Ising model on the trillium lattice, with J₁, J₂, J₃, J₄ and J₅

The infinite trillium lattice has sites (2,1,−1), (0,0,0), (−1,2,1), (1,−1,2), repeated with periods (4,0,0), (0,4,0) and (0,0,4), with metric R² = x² + y² + z². Each site has a spin σ = ±1, and H = Σ J σᵢσⱼ, counting each pair once, with couplings labelled by symmetry class.

class | R² | example | pairs per site
1 | 6 | (2,1,−1) to (0,0,0) | 3
2 | 14 | (0,0,0) to (3,2,1) | 6
3 | 16 | (0,0,0) to (4,0,0) | 3
4 | 22 | (0,0,0) to (−3,3,2) | 3
5 | 30 | (0,0,0) to (−5,2,1) | 6

Bound the ground-state energy per site, E₀, for (J₁, J₂, J₃, J₄, J₅) = (4, 4, −3, 4, −2), (20, −3, 2, −18, 3), (12, −4, −5, 2, 1), (−10, 9, −9, 3, −7) and (5, −2, −2, −1, 1).

With spatial averages C = ⟨σᵢσⱼ⟩, the energy per site is E = 3J₁C₁ + 6J₂C₂ + 3J₃C₃ + 3J₄C₄ + 6J₅C₅. An inequality that holds in every state of a small cluster can be averaged over all the cluster's symmetry images. That makes it a linear constraint on these moments in any configuration, periodic or not. Below, a, b, c, … are the values on a cluster's sites, in order, and brackets give the classes of their pairs. Each step adds a constraint that the last optimum violates, and minimizes E again. The steps were picked from a wider search, with the final certificate known.

For (4, 4, −3, 4, −2), E = 12C₁ + 24C₂ − 9C₃ + 12C₄ − 12C₅. Term by term, E ≥ −69 at the moments (C₁, C₂, C₃, C₄, C₅) = (−1, −1, 1, −1, 1).
On the triangle a (1,−1,−2), b (0,0,0), c (3,2,1) [ab in class 1; bc in 2; ac in 4], ⟨(a+b+c)²⟩ = 3 + 2C₁ + 2C₂ + 2C₄ ≥ 1, as the sum is odd, so L₁ = 1 + C₁ + C₂ + C₄ ≥ 0. It was −2 at the last optimum; now linear programming gives E ≥ −45 at (−1, −1, 1, 1, 1).
On the equilateral triangle a (1,3,−2), b (0,0,0), c (3,2,1) [all pairs in class 2], (a+b+c)² ≥ 1 gives L₂ = 1 + 3C₂ ≥ 0. It was −2; now E ≥ −37 at (−1, −1/3, 1, 1/3, 1).
On (0,0,0), (4,0,0), (−1,−2,1) [ac in 1; ab in 3; bc in 5], (a−b+c)² ≥ 1 gives L₃ = 1 + C₁ − C₃ − C₅ ≥ 0. It was −2; now E ≥ −31 at (1/3, −1/3, 1/3, −1, 1).
On (4,0,0), (−1,−2,1), (1,3,2) [ac in 4; ab, bc in 5], (a−b+c)² ≥ 1 gives L₄ = 1 + C₄ − 2C₅ ≥ 0. It was −2; now E ≥ −79/3 at (1/9, −1/3, 1, −7/9, 1/9).
On (0,0,0), (4,0,0), (3,2,1) [bc in 1; ac in 2; ab in 3], (a−b+c)² ≥ 1 gives L₅ = 1 − C₁ + C₂ − C₃ ≥ 0. It was −4/9; now E ≥ −25 at (−1/15, −1/3, 11/15, −3/5, 1/5).
The certificate is E + 25 = 9L₁ + 4L₂ + 6L₃ + 3L₄ + 3L₅, in which no term is negative. From above, a search of periodic cells suggests σ = −1 only where z ≡ 0, 1 mod 5 (20-site cell). Per cell 32 of 60, 80 of 120, 8 of 60, 48 of 60 and 48 of 120 pairs are antiparallel, which matches the optimum, so E₀ = −25.
Relative to the ordering energy (a uniformly random configuration’s energy minus this one’s), 25, the gap went 176%, 80%, 48%, 24%, 5.3%, 0, and dropping one constraint reopens it to 28% (L₁), 32% (L₂), 32% (L₃), 24% (L₄) or 5.3% (L₅). For general couplings the multipliers are (3J₁ − 3J₃ + 12J₄ + 12J₅)/5 on L₁, (J₁ + 10J₂ + 4J₃ − 6J₄ − 6J₅)/5 on L₂, (6J₁ − 6J₃ − 6J₄ − 6J₅)/5 on L₃, (3J₃ + 3J₄ − 3J₁ − 12J₅)/5 on L₄ and (6J₄ + 6J₅ − 6J₁ − 9J₃)/5 on L₅. Varying J₄ alone, the proof holds for 3/2 ≤ J₄ ≤ 22/3.

For (20, −3, 2, −18, 3), E = 60C₁ − 18C₂ + 6C₃ − 54C₄ + 18C₅. With L₁ to L₅, E ≥ −156 at (−1, 1, −1, 1, −1).
On (−2,1,−1), (0,0,0), (−1,2,1) [all pairs in class 1], (a+b+c)² ≥ 1 gives L₆ = 1 + 3C₁ ≥ 0. It was −2; now E ≥ −116 at (−1/3, 1, −1, 1, −1).
On (1,−1,−2), (4,0,0), (−1,2,1) [ab in 2; ac in 4; bc in 5], (b+c−a)² ≥ 1 gives L₇ = 1 − C₂ − C₄ + C₅ ≥ 0. It was −2; now E ≥ −80 at (−1/3, 1, −1, 1, 1).
On (0,0,0), (4,0,0), (2,−3,3) [ab in 3; ac, bc in 4], (a+b−c)² ≥ 1 gives L₈ = 1 + C₃ − 2C₄ ≥ 0. It was −2; now E ≥ −68 at (−1/3, −1/3, 1, 1, −1/3).
On (1,3,−2), (0,0,0), (4,0,0) [ab in 2; bc in 3; ac in 4], (a+b−c)² ≥ 1 gives L₉ = 1 + C₂ − C₃ − C₄ ≥ 0. It was −4/3; now E ≥ −188/3 at (−1/3, 1/3, 5/9, 7/9, 1/9).
On the sites of L₁, (a+b−c)² ≥ 1 gives L₁₀ = 1 + C₁ − C₂ − C₄ ≥ 0. It was −4/9; now E ≥ −60 at (−1/3, 0, 1/3, 2/3, −1/3).
The certificate is E + 60 = 18L₆ + 18L₇ + 12L₈ + 6L₉ + 6L₁₀. Take σ = −1 only where y − z ≡ 0, 1, 5, 6, 10, 12 mod 16 (16-site cell). Per cell 32 of 48, 48 of 96, 16 of 48, 8 of 48 and 64 of 96 pairs are antiparallel, which matches the optimum, so E₀ = −60.
Relative to the ordering energy, 60, the gap went 160%, 93%, 33%, 13%, 4.4%, 0, and dropping one constraint reopens it to 53% (L₆), 20% (L₇), 33% (L₈), 13% (L₉) or 4.4% (L₁₀). As C₅ = −1/3 + (1/3)L₆ + L₇ − L₁₀, any configuration within ε of E₀ has −1/3 − (1/6)ε ≤ C₅ ≤ −1/3 + (1/18)ε.

For (12, −4, −5, 2, 1), E = 36C₁ − 24C₂ − 15C₃ + 6C₄ + 6C₅. With L₁ to L₁₀, E ≥ −63 at (−1/3, 1, 1, −1, −1).
On the sites of L₅, (b+c−a)² ≥ 1 gives L₁₁ = 1 + C₁ − C₂ − C₃ ≥ 0. It was −4/3; now E ≥ −43 at (−1/3, 1, −1/3, −1, −1).
On the sites of L₄, (a+b+c)² ≥ 1 gives L₁₂ = 1 + C₄ + 2C₅ ≥ 0. It was −2; now E ≥ −37 at (−1/3, 1, −1/3, −1, 0).
On (0,0,0), (3,2,1), (1,3,2) [bc in 1; ab, ac in 2], (b+c−a)² ≥ 1 gives L₁₃ = 1 + C₁ − 2C₂ ≥ 0. It was −4/3; now E ≥ −31 at (−1/3, 1/3, 1/3, −1, 0).
On the sites of L₉, (a−b+c)² ≥ 1 gives L₁₄ = 1 − C₂ − C₃ + C₄ ≥ 0. It was −2/3; now E ≥ −29 at (−1/3, 1/3, 1/3, −1/3, −1/3).
On a (0,0,0), b (4,0,0), c (3,2,1), d (1,−1,2), e (1,3,2) [ad, bc, ce in 1; ac, ae, bd, cd in 2; ab, de in 3; be in 4], ⟨(b+c+e−a−d)²⟩ = 5 + 6C₁ − 8C₂ − 4C₃ + 2C₄ ≥ 1, so L₁₅ = 2 + 3C₁ − 4C₂ − 2C₃ + C₄ ≥ 0. It was −4/3; now E ≥ −24 at (−1/3, 0, 2/3, 1/3, −2/3).
On a (1,−1,−2), b (−2,1,−1), c (0,0,0), d (0,4,0), e (3,2,1) [ac, bc in 1; ab, bd, ce, de in 2; cd in 3; ae in 4; ad, be in 5], ⟨(b+c+e−a−d)²⟩ = 5 − 4C₂ − 2C₃ − 2C₄ + 4C₅ ≥ 1, so L₁₆ = 2 − 2C₂ − C₃ − C₄ + 2C₅ ≥ 0. It was −1/3; now E ≥ −119/5 at (−1/3, −1/15, 11/15, 1/5, −3/5).
The certificate is E + 119/5 = (29/5)L₆ + 2L₉ + (12/5)L₁₂ + (31/5)L₁₅ + (3/5)L₁₆. Take σ = −1 only where z ≡ 0, 1, 4, 7, 8 mod 10 (20-site cell). Per cell 40 of 60, 64 of 120, 8 of 60, 24 of 60 and 96 of 120 pairs are antiparallel, which matches the optimum, so E₀ = −119/5.
Relative to the ordering energy, 119/5, the gap went 165%, 81%, 55%, 30%, 22%, 0.84%, 0, and dropping one constraint reopens it to 47% (L₆), 13% (L₁₂), 22% (L₁₅) or 0.84% (L₁₆). Dropping just L₉ costs nothing. For general couplings the multipliers are (5J₁ + 2J₂ + 4J₃ − 3J₄ + 3J₅)/5 on L₆, 2J₂ − 2J₃ on L₉, (6J₂ − 3J₃ + 6J₄ + 9J₅)/5 on L₁₂, (3J₄ − 2J₂ − 4J₃ − 3J₅)/5 on L₁₅ and (3J₃ + 6J₅ − 6J₂ − 6J₄)/5 on L₁₆. Varying J₅ alone, the proof holds for 1/2 ≤ J₅ ≤ 34/3. Below 1/2 the structure is beaten by σ = −1 only where z ≡ 0 mod 2 (4-site cell), with moments (−1/3, −1/3, 1, −1/3, −1/3).

For (−10, 9, −9, 3, −7), E = −30C₁ + 54C₂ − 27C₃ + 9C₄ − 42C₅. With L₁ to L₁₆, E ≥ −196/3 at (5/9, −1/3, 1/9, 5/9, 7/9).
On (−2,1,−1), (0,0,0), (3,2,1) [ab in 1; bc in 2; ac in 5], (b+c−a)² ≥ 1 gives L₁₇ = 1 − C₁ + C₂ − C₅ ≥ 0. It was −2/3; now E ≥ −176/3 at (1/9, −1/3, 5/9, 1/9, 5/9).
On a (1,−1,−2), b (1,3,−2), c (0,0,0), d (4,0,0), e (3,2,1) [ac, de in 1; ad, bc, be, ce in 2; ab, cd in 3; ae, bd in 4], ⟨(b+c+e−a−d)²⟩ = 5 − 4C₁ + 8C₂ − 4C₃ − 4C₄ ≥ 1, so L₁₈ = 1 − C₁ + 2C₂ − C₃ − C₄ ≥ 0. It was −4/9; now E ≥ −54 at (1/3, −1/3, 1/3, −1/3, 1/3).
On a (2,1,−1), b (0,0,0), c (−1,2,1), d (3,2,1), e (1,−1,2) [ab, ad, bc, be in 1; ac, ae, bd, ce, de in 2; cd in 3], ⟨(a−b+c−d+e)²⟩ = 5 − 8C₁ + 6C₂ − 2C₃ ≥ 1, so L₁₉ = 2 − 4C₁ + 3C₂ − C₃ ≥ 0. It was −2/3; now E ≥ −160/3 at (1/9, −1/3, 5/9, −1/3, 1/3).
The certificate is E + 160/3 = (13/3)L₂ + 21L₄ + 14L₅ + 12L₁₈ + L₁₉. Take σ = −1 only where y − z ≡ 0, 1, 4, 8, 10, 14, 17, 18, 21 mod 24 (24-site cell). Per cell 32 of 72, 96 of 144, 16 of 72, 48 of 72 and 48 of 144 pairs are antiparallel, which matches the optimum, so E₀ = −160/3.
Relative to the ordering energy, 160/3, the gap went 23%, 10%, 1.3%, 0, and dropping one constraint reopens it to 4.1% (L₂), 25% (L₄), 5.0% (L₅), 10% (L₁₈) or 1.3% (L₁₉). The simpler choice of σ = −1 only where z ≡ 0, 1 mod 5 (20-site cell) has moments (−1/15, −1/3, 11/15, −3/5, 1/5), so the certificate's nonzero terms are L₁₈ = 4/15 and L₁₉ = 8/15, and it lies 12·(4/15) + 8/15 = 56/15 above the lower bound.

For (5, −2, −2, −1, 1), E = 15C₁ − 12C₂ − 6C₃ − 3C₄ + 6C₅. With L₁ to L₁₉, E ≥ −40/3 at (−1/3, 1/9, 5/9, 5/9, −1/3).
The certificate is E + 40/3 = (10/3)L₆ + 2L₇ + (2/3)L₉ + (5/3)L₁₅ + 2L₁₆. Take σ = −1 only where z ≡ 0 mod 3 (12-site cell). Per cell 24 of 36, 32 of 72, 8 of 36, 8 of 36 and 48 of 72 pairs are antiparallel, which matches the optimum, so E₀ = −40/3.
Relative to the ordering energy, 40/3, dropping one constraint reopens the gap to 35% (L₆), 5.0% (L₁₅) or 5.0% (L₁₆). Dropping just L₇ or L₉ costs nothing. The simpler choice of σ = −1 only where z ≡ 0 mod 2 (4-site cell) has moments (−1/3, −1/3, 1, −1/3, −1/3), so the certificate's nonzero terms are L₇ = 4/3 and L₁₆ = 4/3, and it lies 2·(4/3) + 2·(4/3) = 16/3 above the lower bound.

The searches whose results were kept took 0.8 s.